A one-dimensional complex A₂B with contact forces

The real line holds two bosons A of mass 1 and charge −1 and one particle B of mass 2 and charge 4. H = Σpᵢ²/2mᵢ + Σgᵢⱼδ(xᵢ − xⱼ) over three pairs (ħ = 1), with the charges' products g(AA) = 1 and g(AB) = −4. Is A₂B stable, and where is the bottom E of its spectrum?

Decimal bounds, including those on the margin of stability, are rounded outwards (lower ones down, upper ones up). Percentages come from the printed bounds.

A pair of reduced mass μ has the cusp exp(−κ|x|), with κ = −μg: κ(AA) = −1 × 1/2 = −1/2 and κ(AB) = 4 × 2/3 = 8/3. So AB is bound at −½ × 8/3 × 4 = −16/3.

Hall–Post: the internal kinetic energy is the sum of the pairs' relative ones with weights (mᵢ + mⱼ)/4, and each weight divides that pair's energy. Dropping the AA repulsion leaves E ≥ −2 × (16/3)/(3/4) = −128/9 ≥ −14.2223.

Barta: E is at least the least Hψ/ψ of any positive ψ. The product ψ of the three cusps cancels every δ, and decays in each gap at the rate a = Σκ of the pairs spanning it. With vᵢ = −∂ᵢ ln ψ/mᵢ, the two orderings up to reflection have
ordering | a | v | Hψ/ψ = −Σ½mv² | probability
AAB | 13/6, 16/3 | −13/6, −19/6, 8/3 | −169/72 − 361/72 − 64/9 = −521/36 | 13/29
ABA | 13/6, 13/6 | −13/6, 0, 13/6 | −169/72 − 169/72 = −169/36 | 16/29
The least value, in AAB, proves E ≥ −521/36 ≥ −14.4723. The probabilities go as 1/Πa, halved for ABA with no separate mirror image, and averaging gives E ≤ −1053/116 ≤ −9.0775.

The v need not be a gradient. Squaring ∂ᵢ + mᵢvᵢ proves E ≥ −max Σ½mv² whenever the separation speeds of two neighbours, before and after their exchange, add up to at least −2g: −2 for AA and 8 for AB. The optimum rounds to this, with v reversed and negated in mirror images.
ordering | v | Σ½mv²
AAB | −1.68, −2.68, 2.19 | 9.7985
ABA | −3.13, 0, 3.13 | 9.7969
In AAB, for instance, AA has 2 × (−1) = −2 and AB has 4.87 + 3.13 = 8 with ABA. Hence E ≥ −9.7985.

For an upper bound, let the rate in a gap depend freely on the two groups that it separates: a = 2.5 for A–AB and 4.9 for B–A₂.
ordering | probability | v | Σ½mv² | contacts Σga
AAB | 0.5051 | −2.5, −2.4, 2.45 | 12.01 | 2.5 − 19.6 = −17.1
ABA | 0.4949 | −2.5, 0, 2.5 | 6.250 | −10 − 10 = −20
The unrounded entries give E ≤ −9.3775, and sums of 3, 8 and 24 such functions, with identical particles told apart and then symmetrized, give −9.4868, −9.5128 and −9.5169 (0.68 s).

Against E ≤ −9.5169, relative gaps are 49% for Hall–Post, 52% for Barta and 3.0% for the unrounded v, whose bound is −9.7979 (7 ms). Dropping the AA repulsion lowers that to −10.981. Uncertified, the optimum's multipliers (and the trial state) give probability 0.589 (0.535) to AAB and 0.411 (0.465) to ABA, while ⟨δ⟩ is 0.99 (1.20) for AA and 2.57 (2.53) for AB.

Thresholds are −16/3 for A + AB and 0 for B + A₂. So A₂B is stable, by at least 4.1835 and at most 4.4646, against A + AB.